A Delsarte–Yudin test of the 4-element subsets of 9 objects as a ground state of 1/(r² + 1)² on S⁷

N = 126 classical particles lie on the unit sphere in ℝ⁸, and r is the chord between two. The energy E sums 1/(r² + 1)² over all 7875 pairs, and E₀ is its minimum. The candidate is the vectors in ℝ⁹ with 4 entries 5 and 5 entries −4, normalized, in the hyperplane of zero sum.

Bounds are rounded outwards (lower ones down, upper ones up). Unlike other decimals, differences from a bound (also as percentages) use its printed value.

Each has squared length 180. Moving j of the positive entries, in C(4, j) C(5, j) ways, lowers the dot product by 81j, so the inner product of the unit vectors is 1 − (9/20)j.

With t = x·y = 1 − r²/2, a pair has f(t) = 1/(3 − 2t)². The zonal polynomials of S⁷ are P₁ = t, P₂ = (8t² − 1)/7, P₃ = (10t³ − 3t)/7, P₄ = (40t⁴ − 20t² + 1)/21, P₅ = (56t⁵ − 40t³ + 5t)/21, P₆ = (896t⁶ − 840t⁴ + 180t² − 5)/231, … Decimals are calculated from unrounded values, and then rounded.
t | partners n | f | P₂ | P₃ | P₄ | P₅
−4/5 | 5 | 25/529 | 103/175 | −68/175 | 191/875 | −1948/21875
−7/20 | 40 | 100/1369 | −1/350 | 71/800 | −1133/28000 | −6269/400000
1/10 | 60 | 25/196 | −23/175 | −29/700 | 67/1750 | 1919/87500
11/20 | 20 | 100/361 | 71/350 | 11/5600 | −1853/28000 | −0.051743
So E/N = ½ Σ n f = 8.175682. The candidate's structure factors S_k = 1 + Σ n P_k are S₁ = 0, S₂ = 0, S₃ = 9/56, S₄ = 81/56, S₅ = 29241/140000, S₆ = 27441/27500, so it's a 2-design. Any configuration's S_k are sums of squares, and for h = Σ c_k P_k,
2E/N = 126c₀ − h(1) + Σ n (f − h) + Σ_(k≥1) c_k S_k.
A bound needs h ≤ f and c₁, c₂, … ≥ 0.

Interpolating f at its own −4/5, −4/5, −7/20, −7/20, 1/10, 1/10, 11/20, 11/20 gives Newton coefficients 25/529, 500/12167, 0.03602171, 0.02693515, 0.02628446, 0.0238068, 0.03286595, 0.04281275, and h = 0.1350939 + 0.2024493 P₁ + 0.1986137 P₂ + 0.1560607 P₃ + 0.1036717 P₄ + 0.05799526 P₅ + 0.02558163 P₆ + 0.007358441 P₇. It proves E₀/N ≥ 8.0675, and misses the candidate by (c₃S₃ + c₄S₄ + c₅S₅ + c₆S₆ + c₇S₇)/2 ≈ 0.108.

In an ideal 5-design, the 125 partners would have Σt = −1, Σt² = 59/4, Σt³ = −1, Σt⁴ = 149/40, Σt⁵ = −1. Gauss quadrature puts them at the roots of 410t³ + 140t² − 95t − 14, that is at −0.6248, −0.1317, 0.415, with weights 15.99, 66.3, 42.7. Let h touch f nearby. The divided differences of f at −2/3, −2/3, 0, 0, 1/3, 1/3 are
order 0: 9/169, 9/169, 1/9, 1/9, 9/49, 9/49
order 1: 108/2197, 44/507, 4/27, 32/147, 108/343
order 2: 124/2197, 140/1521, 92/441, 100/343
order 3: 352/6591, 2896/24843, 256/1029
order 4: 6800/107653, 7664/57967
order 5: 52032/753571
Newton's products expand as
t + 2/3 = 2/3 + P₁
(t + 2/3)² = 41/72 + (4/3) P₁ + (7/8) P₂
(t + 2/3)²t = 1/6 + (67/90) P₁ + (7/6) P₂ + (7/10) P₃
(t + 2/3)²t² = 67/720 + (2/5) P₁ + (119/144) P₂ + (14/15) P₃ + (21/40) P₄
(t + 2/3)²t²(t − 1/3) = 41/2160 + (1/8) P₁ + (133/432) P₂ + (1/2) P₃ + (21/40) P₄ + (3/8) P₅
So h = 0.1342558 + 0.1980673 P₁ + 0.1851499 P₂ + 0.1308628 P₃ + (2874/41405) P₄ + (19512/753571) P₅. The slack f − h = (48/753571)(t + 2/3)²t²(t − 1/3)²(1899 − 1084t)/(3/2 − t)² is nonnegative on [−1, 1). Hence E₀/N ≥ (126c₀ − h(1))/2 ≈ (126 × 0.1342558 − 0.7436404)/2, and
8.0862 ≤ E₀/N ≤ 8.1757.

These bounds differ by 0.0895, which is 32% of the 0.278 saved over random positions. Of the slack, 1.4% comes from t = −4/5, 5.4% from t = −7/20, 0.6% from t = 1/10, 21.6% from t = 11/20, 11.8% from S₃, 56.2% from S₄ and 3.0% from S₅. The candidate is not a ground state: numerical descent reaches a verified E/N ≤ 8.0976, which is below the candidate's E/N by 0.0781, or 87% of the gap. So 8.0862 ≤ E₀/N ≤ 8.0976.

Lower degrees give 6.8 (degree 1, contacts at −0.008), 7.49 (degree 2, contacts at −1, 0.111), 7.99 (degree 3, contacts at −0.374, 0.314) and 8.06 (degree 4, contacts at −1, −0.271, 0.369).